Gap of an XYZ ferromagnet at its factorizing field on the tetragonal lattice

Spins ½ sit on the tetragonal lattice (each site has 4 in-plane bonds and 2 interlayer bonds). H sums a term h over the bonds: P + 2Q on in-plane bonds and (1/2)P + Q on interlayer bonds, where P projects on |↑↑⟩ − 3|↓↓⟩ and Q on the singlet. Bound the least nonzero level Δ in the limit of large tori.

All bounds are rounded outwards (lower ones down, upper ones up). The percentage width comes from the printed bounds.

In Pauli matrices, h = 3/4 − (13/20)XX′ − (7/20)YY′ − (1/4)ZZ′ − (1/5)(Z + Z′) on in-plane bonds and h = 3/8 − (13/40)XX′ − (7/40)YY′ − (1/8)ZZ′ − (1/10)(Z + Z′) on interlayer bonds. The two uniform products of |↑⟩ ± (√3/3)|↓⟩ have zero energy, and overlap by 1/2 per site.

Upper bounds. Call one ground state's spin 0 and the orthogonal spin 1. Then h on in-plane bonds gives 01 the energy 13/10 and 11 the energy 2/5, with amplitude −7/10 for 01 ↔ 10 and −√3/5 for 01 ↔ 11; h on interlayer bonds gives 01 the energy 13/20 and 11 the energy 1/5, with amplitude −7/20 for 01 ↔ 10 and −√3/10 for 01 ↔ 11. Waves of a few flips become orthogonal to both ground states on large tori. One flip spread evenly over all sites costs 4 × 3/5 + 2 × 3/10 = 3. The normalized uniform waves of one flip, two on in-plane bonds and two on interlayer bonds have the matrix [[3,−2√6/5,−√3/5], [−2√6/5,54/5,0], [−√3/5,0,119/10]], whose lowest level gives Δ ≤ 2.87. Bloch waves of all configurations within 1, 2 moves of one flip (4, 28 per cell, 0.05 s) give 2.87, 2.84, and 97.3% of the best one's weight is on single flips. Allowing up to 4 moves gains nothing in the first 3 digits.

Lower bounds come from H² ≥ γH. In H², products of disjoint bonds are ≥ 0, and adjacent ones obey {h,h′} ≥ −c(h + h′), with c set by the worse parity sector of three spins:
in-plane then in-plane, on ↓↑↑, ↑↓↑, ↑↑↓, ↓↓↓: h + h′ = [[11,−10,0,−3], [−10,20,−10,0], [0,−10,11,−3], [−3,0,−3,18]]/10, {h,h′} = [[20,−110,109,−57], [−110,200,−110,60], [109,−110,20,−57], [−57,60,−57,162]]/100, c = 89/110
in-plane then interlayer, on ↓↑↑, ↑↓↑, ↑↑↓, ↓↓↓: h + h′ = [[21,−20,0,−3], [−20,30,−10,0], [0,−10,12,−6], [−3,0,−6,27]]/20, {h,h′} = [[20,−110,109,−57], [−110,200,−110,60], [109,−110,20,−57], [−57,60,−57,162]]/200, c = 0.57305 ≤ 0.574
interlayer then interlayer, on ↓↑↑, ↑↓↑, ↑↑↓, ↓↓↓: h + h′ = [[11,−10,0,−3], [−10,20,−10,0], [0,−10,11,−3], [−3,0,−3,18]]/20, {h,h′} = [[20,−110,109,−57], [−110,200,−110,60], [109,−110,20,−57], [−57,60,−57,162]]/400, c = 89/220
Also h ≤ h² ≤ 2h on in-plane bonds and (1/2)h ≤ h² ≤ h on interlayer bonds. So the weakest bonds, the in-plane ones, are left with γ = 1 − 6 × 89/110 − 4 × 0.574 ≈ −6.2, which proves nothing.

Knabe's argument squares the star of bonds at each site, which counts each adjacent pair once and each h² twice. The star of 6 has gap ≥ 0.496. Then the weakest bonds, the in-plane ones, are left with γ = 0.496 + 0.496 − 2 ≈ −1.0, which proves nothing.
The squares of bonds have gap ≥ 0.637 (a root of 100x⁴ − 1050x³ + 3636x² − 4797x + 1836) or ≥ 0.932 (a root of 25x³ − 275x² + 818x − 544). Square each instead, correct the count of h², and pay c for the adjacent pairs left over. Then the weakest bonds, the in-plane ones, are left with γ = 2 × 0.637 + 2 × 0.932 − 6 − 2 × 89/110 ≈ −4.5, which proves nothing.

A semidefinite program instead splits H² − γH, sharing out its nearby products and each P and Q among clusters so that every cluster's operator is ≥ 0:
clusters added | shapes so far | unknown weights | Δ ≥ | seconds
three connected sites | 4 | 10 | fails (≈ −5.0) | 0.02
a site with its neighbours and all their mutual bonds | 5 | 18 | 0.140 | 0.1
loops of 4 sites | 7 | 29 | 0.482 | 0.2
all connected sets of 4 | 21 | 125 | 0.485 | 0.3
all connected sets of 5 | 80 | 839 | 0.808 | 3
two loops with a common bond, up to 7 sites | 85 | 918 | 1.49 | 3
Without the products of disjoint bonds, the last row would give 0.140.

So 1.49 ≤ Δ ≤ 2.84, a width of 48% of the upper bound.